Whole electrons as constraints: HNO⁻ as the N–O bond stretches, (7e, 6o)

The model geometry is Cs, with these bond lengths in Å: N–O 1.30; N–H 1.09. Angle: H–N–O 107°. From there N–O is set to r = 1.3, 2.6, 3.3 and 4.2 Å, the pieces moving rigidly. At each point H is the Coulomb Hamiltonian of 7 electrons in the 6 active orbitals of a ²A″ CASSCF/cc-pVDZ solution, with 5 inner orbitals (5 a′) kept full. This finite model is defined by its integrals in double precision, and its lower bounds say nothing about the continuum.

The active orbitals are rotated to diagonalize their Löwdin population on one side of the bond, A (N and H), assigned to A if that exceeds ½, and made natural within each side. At 4.2 Å, A has orbitals 1, 2, 3 and 4 of these (Cs labels):
1 (a′): σ(N–H); N 2p 56%, H 1s 40%
2 (a′): N 2p
3 (a″): N 2pπ
4 (a′): σ*(N–H); H 1s 57%, N 2p 33%
5 (a″): O 2pπ
6 (a′): O 2p

E(r) is H's lowest doublet eigenvalue, in millihartree (mEh) from −129.831 hartree, and the stretching energy is E(4.2 Å) − E(1.3 Å). Do the density-matrix lower bounds share out fractions of an electron, and what does it buy to forbid that?

Energy bounds are rounded outwards (lower ones down, upper ones up). The gaps and percentages that follow come from the printed numbers.

⟨H⟩ is linear in the one- and two-electron density matrices (the moments), so its minimum under conditions that every state obeys is a lower bound, here certified in interval arithmetic. The minimizing moments are called the optimum. With annihilators a, occupations n = a†a and their total N, ⟨B†B⟩ ≥ 0 for any linear combination B of monomials aa (D), a†a† (Q) or a†a (G). For aaa (T1) or a†aa (T2), the three-electron terms cancel in ⟨B†B + BB†⟩ ≥ 0. With S_z = S = 1/2, the sum rules are ⟨X(N↑ − 4)⟩ = ⟨X(N↓ − 3)⟩ = ⟨XS₊⟩ = 0 for X = 1 or a†a.

A count K, meaning a sum of occupations with integer coefficients, has integer eigenvalues, so ⟨(K − j)(K − j − 1)⟩ ≥ 0 for every whole j. This cut is linear in the moments. It says that if ⟨K⟩ has the fractional part f, then K's variance is at least f(1 − f), where G only asks for 0.

Full CI gives a numerically exact trial state Ψ, and a stretching energy of 131.722 mEh. Each lower bound below is followed by its gap to the trial energy, as a share of that. N_A counts the active electrons on A, and is listed by its mean and variance (rounded and uncertified). A ! marks a variance that no state could have.
r | E ≤ | N_A in Ψ | E ≥ by DQG | its N_A | E ≥ by DQG+T1+T2 | its N_A
1.3 Å | 0.418 | 4.321, 0.504 | −2.86 (2.5%) | 4.323, 0.491 | 0.250 (0.13%) | 4.321, 0.503
2.6 Å | 123.137 | 4.051, 0.058 | 97.7 (19%) | 4.283, 0.033 ! | 112.58 (8.0%) | 4.311, 0.054 !
3.3 Å | 130.674 | 4.002, 0.002 | 94.5 (27%) | 4.290, 0.002 ! | 109.7 (16%) | 4.366, 0.019 !
4.2 Å | 132.140 | 4.000, 0.000 | 86.7 (34%) | 4.312, 0.000 ! | 100.8 (24%) | 4.404, 0.012 !
So at 4.2 Å, DQG and DQG+T1+T2 share the charge between the sides as no state or mixture of states could.

At 4.2 Å, Ψ has the leading weights |211021⟩ 0.9799, |011221⟩ 0.0139, |111121⟩ 0.0061 (digits are occupations), and the mean occupations 1.97, 1.00, 1.00, 0.03, 2.00, 1.00. The DQG optimum has 1.96, 1.15, 1.16, 0.04, 1.37, 1.32. A search over coefficients 0 and ±1 now adds, at first one at a time, cuts that are violated by over 0.001 (n with no arrow counts both spins). Each line describes the optimum under the cuts above it, only the first few are shown, and a sum marked ≈ was taken before rounding. From DQG, each line's cut is the best of up to six tried, except an opening one for N_A.

From DQG, where E ≥ 86.7:
K = N_A = n₁ + n₂ + n₃ + n₄ has the mean 1.962 + 1.150 + 1.162 + 0.038 ≈ 4.312 and, from its terms' variances and covariances, the variance 0.067 + 0.128 + 0.136 + 0.071 + 2(0.003 + 0.001 − 0.069 − 0.132 − 0.001 − 0.004) ≈ 0.000, below 0.312×0.688 = 0.215 (in Ψ, 4.000 and 0.000). Imposing ⟨(K − 4)(K − 5)⟩ ≥ 0 gives E ≥ 130.493, with 96% of the gap closed.
K = n₁↓ + n₄↓ + n₆↓ has the mean 1.6750 and the variance 0.2183, below 0.6750×0.3250 = 0.2194 (in Ψ, 1.6646 and 0.2249). Imposing ⟨(K − 1)(K − 2)⟩ ≥ 0 gains next to nothing.

From DQG+T1+T2, where E ≥ 100.8:
K = N_A = n₁ + n₂ + n₃ + n₄ has the mean 4.404 and the variance 0.012, below 0.404×0.596 = 0.241 (in Ψ, 4.000 and 0.000). Imposing ⟨(K − 4)(K − 5)⟩ ≥ 0 gives E ≥ 132.134, with 99.98% of the gap closed.

At 2.6 Å, the orbitals are 1 [σ(N–H), a′], 2 [N 2p, a′], 3 [N 2pπ, a″], 4 [σ*(N–H), a′], 5 [O 2pπ, a″] and 6 [O 2p, a′], with the first 4 on A. Ψ has the leading weights |211021⟩ 0.918, |221020⟩ 0.049, |011221⟩ 0.014, |111121⟩ 0.0057, and the mean occupations 1.96, 1.04, 1.01, 0.04, 1.99, 0.96. The DQG optimum has 1.96, 1.13, 1.15, 0.04, 1.42, 1.30.

From DQG, where E ≥ 97.7:
K = N_A = n₁ + n₂ + n₃ + n₄ has the mean 1.960 + 1.130 + 1.152 + 0.041 ≈ 4.283 and, from its terms' variances and covariances, the variance 0.075 + 0.130 + 0.133 + 0.077 + 2(0.004 − 0.001 − 0.075 − 0.114 + 0.003 − 0.007) ≈ 0.033, below 0.283×0.717 = 0.203 (in Ψ, 4.051 and 0.058). Imposing ⟨(K − 4)(K − 5)⟩ ≥ 0 gives E ≥ 115.60, with 70% of the gap closed.
K = n₂↓ + n₆↓ − n₃↑ has the mean 0.038 and the variance 0.015, below 0.038×0.962 = 0.037 (in Ψ, 0.003 and 0.005). Imposing ⟨K(K − 1)⟩ ≥ 0 gives E ≥ 115.70, with 71% of the gap closed so far.

From DQG+T1+T2, where E ≥ 112.58:
K = N_A = n₁ + n₂ + n₃ + n₄ has the mean 4.311 and the variance 0.054, below 0.311×0.689 = 0.214 (in Ψ, 4.051 and 0.058). Imposing ⟨(K − 4)(K − 5)⟩ ≥ 0 gives E ≥ 121.560, with 85% of the gap closed.
K = n₁ + n₄ − n₅↓ has the mean 1.0443 and the variance 0.0409, below 0.0443×0.9557 = 0.0423 (in Ψ, 1.0074 and 0.0078). Imposing ⟨(K − 1)(K − 2)⟩ ≥ 0 gives E ≥ 121.586, with 85% of the gap closed so far.

The lower bounds after up to 17 such cuts each (at most 12 a round), with the share of each gap that the cut for N_A alone closes, and that all of them close (– if the search found none violated by over 0.001 at the start, or there was no gap):
r | DQG and cuts | N_A alone | all cuts | DQG+T1+T2 and cuts | N_A alone | all cuts
1.3 Å | −2.85 (2.5%) | – | 0.3% | 0.250 (0.13%) | – | –
2.6 Å | 115.76 (5.6%) | 70% (E ≥ 115.60) | 71% | 121.596 (1.2%) | 85% (E ≥ 121.560) | 85%
3.3 Å | 128.53 (1.6%) | 94% (E ≥ 128.50) | 94% | 130.584 (0.068%) | 99.6% (E ≥ 130.584) | 99.6%
4.2 Å | 130.511 (1.2%) | 96% (E ≥ 130.493) | 96% | 132.134 (0.0046%) | 99.98% (E ≥ 132.134) | 99.98%

At 4.2 Å, DQG with cuts (7.7 s, the whole search included) is tighter than DQG+T1+T2 without (4.8 s). In this orbital space the stretching energy is at least 86.7 − 0.418 = 86.282 mEh by DQG, and at least 132.134 − 0.418 = 131.716 by DQG+T1+T2 and cuts.